Onsager's bound for 18 line charges in an anisotropic harmonic trap

18 classical line charges (or point vortices) move in a plane: 12 of kind A (charge q = 1) and 6 of kind B (charge q = 4). A pair at distance r has the energy −qq′ ln r, and the trap gives each particle q(2x² + 3y²)/2. Enclose the lowest energy E₀.

Bounds are rounded outwards (lower ones down, upper ones up). Gaps come from the printed bounds.

Onsager's idea is to smear each charge over a disc of radius a. By Newton's theorem that can only lower the repulsions, and it adds the self-energy q²(1/8 − ½ ln a). The result is a charged fluid, whose energy is convex in its density, so it can't lie below the fluid's equilibrium.

The fluid. A uniform ellipse with charge Q = 36 and semi-axes X, Y has the inner field 2Q(x/X, y/Y)/(X + Y). To cancel the trap it needs X(X + Y) = 36 and Y(X + Y) = 24. So (X + Y)² = 60, X = 4.6476 and Y = 3.0984. Its energy is Q²[3/8 − ½ ln((X + Y)/2)] = 1296[3/8 − ¼ ln(15)] = −391.4083.

Smearing also raises a particle's trap energy by (5/8)qa². The two costs are least at a² = (2/5)q, when the disc has the fluid's density, and then total q²(3/8 − ½ ln a). The table uses the unrounded a.
kind | a | cost each | cost in all
A | 0.6325 | 0.604073 | 7.2489
B | 1.2649 | 4.119985 | 24.7199
Subtracting 31.9688 gives E₀ ≥ −423.378.

The best of 300 numerical descents gives −423.378 ≤ E₀ ≤ −423.069. Smearing adds 10.80 to each of its second moments Σqx², which the table compares with the fluid's.
axis | fluid's edge | farthest particle | fluid's moment | crystal's | smeared crystal's
x | 4.65 | 3.76 | 194.4 | 183.8 | 194.6
y | 3.10 | 2.58 | 86.40 | 75.47 | 86.27

Overlapping discs account for 11.4% of the gap (uncertified, from unrounded values): 6 AA pairs within 1.26, the closest at 1.05 (1.6%); 20 AB pairs within 1.90, the closest at 1.66 (9.5%) and 4 BB pairs within 2.53, the closest at 2.39 (0.3%). The rest is the smeared crystal's energy above the fluid's. Relative to Σq² = 108, the gap is 0.29%. Other shapes, each at its best size, do no better:
smearing | lower bound | gap
hollow rings | −428.60 | 5.1%
Gaussian clouds | −425.47 | 2.2%
discs of one radius, 1.095 | −426.99 | 3.6%